Temple's inequality for hard-core bosons on a graph of eight sites and 14 bonds

The bonds ⟨ij⟩ are 1–2, 1–3, 2–3, 2–4, 2–5, 2–6, 3–5, 3–6, 3–7, 4–5, 5–6, 5–8, 6–7, 6–8. N bosons, at most one to a site, have H = Σ [V nᵢnⱼ − t(bᵢ†bⱼ + bⱼ†bᵢ)]. Enclose the lowest eigenvalue E₀ for
  (a) N = 2; t = 1; V = −1
  (b) N = 2; t = 2; V = 6 on 2–6, 3–5, 1 on 2–3, 2–5, 3–6, 5–6 and −2 elsewhere
  (c) N = 2; t = 1 on 2–3, 2–5, 2–6, 3–5, 3–6, 5–6 and 3 elsewhere; V = 3

Bounds on energies and overlaps are rounded outwards (lower ones down, upper ones up). Percentages come from the rounded numbers as printed.

(a) No off-diagonal element is positive, so by Perron–Frobenius some ground state is nonnegative and has every symmetry. Up to the site permutations (1 4 8 7)(2 5 6 3) and (1 4)(3 5)(7 8), the amplitudes (with their weights) are ψ₁ on 11000000 (8), ψ₂ on 10010000 (4), ψ₃ on 10001000 (8), ψ₄ on 10000001 (2), ψ₅ on 01100000 (4), ψ₆ on 01000100 (2). The weight w counts the configurations that share an amplitude. H is symmetric for the squared norm Σ wψ², and ⟨H⟩ = Σ wψ(Hψ)/Σ wψ². On the amplitudes, H acts as
  (Hψ)₁ = −2ψ₁ − ψ₂ − 2ψ₃ − ψ₅
  (Hψ)₂ = −2ψ₁ − 2ψ₃
  (Hψ)₃ = −2ψ₁ − ψ₂ − ψ₃ − ψ₄ − ψ₅ − ψ₆
  (Hψ)₄ = −4ψ₃
  (Hψ)₅ = −2ψ₁ − 2ψ₃ − 3ψ₅ − 2ψ₆
  (Hψ)₆ = −4ψ₃ − 4ψ₅ − ψ₆

Delete row and column 5. What is left maps (4, 3, 4, 3, 4) to (−19, −16, −22, −16, −20), so none of its levels is below the smallest entry-by-entry ratio of the second vector to the first (Barta). By interlacing, the second level of these equations is at least β = −11/2. Then ⟨(H − E₀)(H − β)⟩ ≥ 0 gives E₀ ≥ ⟨H⟩ − σ²/(β − ⟨H⟩), for a state of variance σ² with ⟨H⟩ < β (Temple), while E₀ ≤ ⟨H⟩.

ψ = (2, 1, 2, 1, 4, 4) has Hψ = (−13, −8, −16, −8, −28, −28), and
  ⟨ψ|ψ⟩ = 32 + 4 + 32 + 2 + 64 + 32 = 166
  ⟨ψ|Hψ⟩ = −208 − 32 − 256 − 16 − 448 − 224 = −1184
  ⟨Hψ|Hψ⟩ = 1352 + 256 + 2048 + 128 + 3136 + 1568 = 8488
So ⟨H⟩ = −1184/166 = −592/83 ≤ −7.1325 and σ² = 8488/166 − (1184/166)² ≈ 0.2595. In terms of the three sums, Temple's bound is (β⟨ψ|Hψ⟩ − ⟨Hψ|Hψ⟩)/(β⟨ψ|ψ⟩ − ⟨ψ|Hψ⟩), so E₀ ≥ [−(11/2)·(−1184) − 8488]/[−(11/2)·166 + 1184] = −1976/271 ≥ −7.2916.

ψ = (5, 3, 6, 3, 10, 10) has Hψ = (−35, −22, −42, −24, −72, −74), and
  ⟨ψ|ψ⟩ = 200 + 36 + 288 + 18 + 400 + 200 = 1142
  ⟨ψ|Hψ⟩ = −1400 − 264 − 2016 − 144 − 2880 − 1480 = −8184
  ⟨Hψ|Hψ⟩ = 9800 + 1936 + 14112 + 1152 + 20736 + 10952 = 58688
So ⟨H⟩ = −8184/1142 = −4092/571 ≤ −7.1663 and σ² = 58688/1142 − (8184/1142)² ≈ 0.0336. Then E₀ ≥ [−(11/2)·(−8184) − 58688]/[−(11/2)·1142 + 8184] ≥ −7.1866. This state's squared overlap with the ground state is at least (β − ⟨H⟩)/(β − E₀) (Eckart), and so by the lower bound at least 0.987.

Hence −7.1866 ≤ E₀ ≤ −7.1663, a gap of 0.33% of the trial energy's depth below the best unsymmetrized configuration (at −1). Numerically (uncertified) E₀ ≈ −7.1711, so the lower bound has 76% of the slack.

(b) Now
  (Hψ)₁ = −4ψ₁ − 2ψ₂ − 4ψ₃ − 2ψ₅
  (Hψ)₂ = −4ψ₁ − 4ψ₃
  (Hψ)₃ = −4ψ₁ − 2ψ₂ − 2ψ₃ − 2ψ₄ − 2ψ₅ − 2ψ₆
  (Hψ)₄ = −8ψ₃
  (Hψ)₅ = −4ψ₁ − 4ψ₃ − 3ψ₅ − 4ψ₆
  (Hψ)₆ = −8ψ₃ − 8ψ₅ + 6ψ₆

Delete row and column 3. What is left maps (2, 1, 1, 3, 2) to (−16, −8, 0, −25, −12), so β = −25/3.

ψ = (3, 2, 3, 2, 4, 3) has Hψ = (−36, −24, −40, −24, −48, −38), and
  ⟨ψ|ψ⟩ = 72 + 16 + 72 + 8 + 64 + 18 = 250
  ⟨ψ|Hψ⟩ = −864 − 192 − 960 − 96 − 768 − 228 = −3108
  ⟨Hψ|Hψ⟩ = 10368 + 2304 + 12800 + 1152 + 9216 + 2888 = 38728
So ⟨H⟩ = −3108/250 = −12.432 and σ² = 38728/250 − (3108/250)² ≈ 0.3574. Then E₀ ≥ [−(25/3)·(−3108) − 38728]/[−(25/3)·250 + 3108] ≥ −12.5192.

ψ = (12, 8, 13, 8, 16, 13) has Hψ = (−148, −100, −164, −104, −200, −154), and
  ⟨ψ|ψ⟩ = 1152 + 256 + 1352 + 128 + 1024 + 338 = 4250
  ⟨ψ|Hψ⟩ = −14208 − 3200 − 17056 − 1664 − 12800 − 4004 = −52932
  ⟨Hψ|Hψ⟩ = 175232 + 40000 + 215168 + 21632 + 160000 + 47432 = 659464
So ⟨H⟩ = −52932/4250 ≤ −12.4545 and σ² = 659464/4250 − (52932/4250)² ≈ 0.0512. Then E₀ ≥ [−(25/3)·(−52932) − 659464]/[−(25/3)·4250 + 52932] ≥ −12.4671. This state's squared overlap with the ground state is at least 0.996.

Hence −12.4671 ≤ E₀ ≤ −12.4545, a gap of 0.12% of the trial energy's depth below the best unsymmetrized configuration (at −2). Numerically E₀ ≈ −12.4579, so the lower bound has 73% of the slack.

(c) Now
  (Hψ)₁ = 2ψ₁ − 3ψ₂ − 2ψ₃ − 3ψ₅
  (Hψ)₂ = −6ψ₁ − 6ψ₃
  (Hψ)₃ = −2ψ₁ − 3ψ₂ − ψ₃ − 3ψ₄ − 3ψ₅ − 3ψ₆
  (Hψ)₄ = −12ψ₃
  (Hψ)₅ = −6ψ₁ − 6ψ₃ + ψ₅ − 2ψ₆
  (Hψ)₆ = −12ψ₃ − 4ψ₅ + 3ψ₆

Delete row and column 3. What is left maps (4, 5, 1, 5, 3) to (−22, −24, 0, −25, −11), so β = −11/2.

ψ = (2, 3, 4, 4, 3, 4) has Hψ = (−22, −36, −50, −48, −41, −48), and
  ⟨ψ|ψ⟩ = 32 + 36 + 128 + 32 + 36 + 32 = 296
  ⟨ψ|Hψ⟩ = −352 − 432 − 1600 − 384 − 492 − 384 = −3644
  ⟨Hψ|Hψ⟩ = 3872 + 5184 + 20000 + 4608 + 6724 + 4608 = 44996
So ⟨H⟩ = −3644/296 = −911/74 ≤ −12.3108 and σ² = 44996/296 − (3644/296)² ≈ 0.4575. Then E₀ ≥ [−(11/2)·(−3644) − 44996]/[−(11/2)·296 + 3644] = −4159/336 ≥ −12.3780.

ψ = (5, 8, 11, 11, 9, 11) has Hψ = (−63, −96, −138, −132, −109, −135), and
  ⟨ψ|ψ⟩ = 200 + 256 + 968 + 242 + 324 + 242 = 2232
  ⟨ψ|Hψ⟩ = −2520 − 3072 − 12144 − 2904 − 3924 − 2970 = −27534
  ⟨Hψ|Hψ⟩ = 31752 + 36864 + 152352 + 34848 + 47524 + 36450 = 339790
So ⟨H⟩ = −27534/2232 = −4589/372 ≤ −12.3360 and σ² = 339790/2232 − (27534/2232)² ≈ 0.0582. Then E₀ ≥ [−(11/2)·(−27534) − 339790]/[−(11/2)·2232 + 27534] ≥ −12.3446. This state's squared overlap with the ground state is at least 0.998.

Hence −12.3446 ≤ E₀ ≤ −12.3360, a gap of 0.070% of the trial energy's depth below the best unsymmetrized configuration (at 0). Numerically E₀ ≈ −12.33878, so the lower bound has 68% of the slack.